Lowest energy at 3/2 flux quanta per cell in a rectangular lattice with plane group p2mm

A spinless charge in the infinite plane has H = (−i∇ − A)² + V, with

V = 0.1 C₁ − 0.1 C₂
C₁ = cos y
C₂ = cos x cos y

The coordinates are the phases bᵢ·r of the cell's reciprocal basis, so ∇² = ∂x² + 1.5∂y², with energies in units of ħ²b₁²/2m. Reciprocal vectors G = (h, j) have integer entries, and |G|² = h² + 1.5j². Lengths are in units of 1/b₁. The field B = curl A is uniform, and B times the cell's area is 2π × 3/2. Bound the bottom E₀ of the spectrum.

Bounds are rounded outwards (lower ones down, upper ones up) unless marked ≈, and the factors exp(−X/2) and √(1 − exp(−X)) below are rounded up. Percentages come from the printed numbers.

The cell's area is 4π²/√1.5, so B ≈ 0.2923863005, and without V the Landau levels are (2n + 1)B. Term by term, V ≥ v = −(0.1×1 + 0.1×1) = −0.2. Hence E₀ ≥ B + v ≥ 0.0923. By the diamagnetic inequality, E₀ is also at least its value with no field, which plane waves put above −0.0044. To mix the two, let K = (−i∇ − A)² ≥ B and write H = 0.9K + (0.1K + V). The bracket is at least the bottom of −0.1∇² + V, which plane waves put above −0.0450. So E₀ ≥ 0.9B − 0.0450 ≥ 0.2181, better than either.

Let P project on the lowest Landau level. It turns a wave exp(iG·r) into exp(−X/2) times a unitary, with X = |G|²/2B. These are the waves of V and V²:

wave | G² | sum of coefficients' sizes ≤ | X | exp(−X/2) ≤
C₁ | 1.5 | 1 | 2.565 | 0.278
C₂ | 2.5 | 1 | 4.28 | 0.118
C₃ = cos x | 1 | 1 | 1.71 | 0.426
C₄ = cos 2x | 4 | 1 | 6.84 | 0.033
C₅ = cos 2y | 6 | 1 | 10.3 | 0.006
C₆ = cos x cos 2y | 7 | 1 | 12.0 | 0.003
C₇ = cos 2x cos 2y | 10 | 1 | 17.1 | 0.001

So ‖PVP‖ ≤ 0.1×0.278 + 0.1×0.118 = 0.0396. Each wave leaks out of the level with amplitude √(1 − exp(−X)), so the squared coupling to higher levels is at most (0.1×0.961 + 0.1×0.994)² ≤ 0.0383. It's also at most ‖PV²P‖, and
V² = 0.0075 − 0.01 C₃ + 0.0025 C₄ + 0.0075 C₅ − 0.01 C₆ + 0.0025 C₇
makes that at most 0.0075 + 0.01×0.426 + 0.0025×0.033 + 0.0075×0.006 + 0.01×0.003 + 0.0025×0.001 ≤ 0.0120. The two blocks of H are at least B − 0.0396 ≥ 0.25278 and 3B + v ≥ 0.67715. The 2×2 matrix with that diagonal and squared coupling 0.012 gives E₀ ≥ 0.2261, the best so far. From above, the level's Gaussian state damps each wave by exp(−X). Centred at (1, 1)π, where C₁ ≈ −1.00 and C₂ ≈ 1.00, it gives E₀ ≤ 0.2834.

The unitaries for (1, 0) and (0, 1) commute up to exp(±2πi × 2/3), so they reduce to 3×3 clock and shift matrices, times phases exp(iθ₁) and exp(iθ₂). Now let P keep N levels. At each θ, Ritz's method gives an upper bound. Any E < (2N + 1)B + v is a lower one if no eigenvalue falls below it on subtracting [PV²P − (PVP)²]/[(2N + 1)B + v − E] (Schur). The best state's energy is stationary in θ, so a grid of half-spacing δ misses it by at most ½Σ|V(G)|(|h| + |j|)²δ² ≈ 0.250δ², an allowance that the lower bounds include.

N | (2N + 1)B + v | E₀ ≥ | E₀ ≤ | width/(B − E₀) | allowance for θ | time
1 | 0.68 | 0.2484 | 0.2642 | 49% | 9.4×10⁻⁵ | 0.5 s
2 | 1.26 | 0.2576 | 0.2640 | 20% | 9.4×10⁻⁵ | 0.5 s
4 | 2.43 | 0.2599 | 0.2614 | 4.7% | 1.0×10⁻⁵ | 1.3 s
8 | 4.77 | 0.260349 | 0.260407 | 0.18% | 1.2×10⁻⁶ | 3.0 s
20 | 11.79 | 0.2603569 | 0.2603581 | 0.0037% | 1.2×10⁻⁶ | 14 s

So 0.2603569 ≤ E₀ ≤ 0.2603581, and the lattice lowers the energy by between 0.0320282 and 0.0320295. The lowest level's upper bound alone finds 88% of the proved 0.0320282. At other fields:

flux quanta | B | E₀ | B − E₀
0 | 0 | [−0.0044, −0.0043] | [0.0043, 0.0044]
1 | 0.19492 | [0.1728, 0.1730] | [0.0219, 0.0222]
3/2 | 0.2923863005 | [0.2603569, 0.2603581] | [0.0320282, 0.0320295]
4 | 0.779697 | [0.7072, 0.7073] | [0.0723, 0.0725]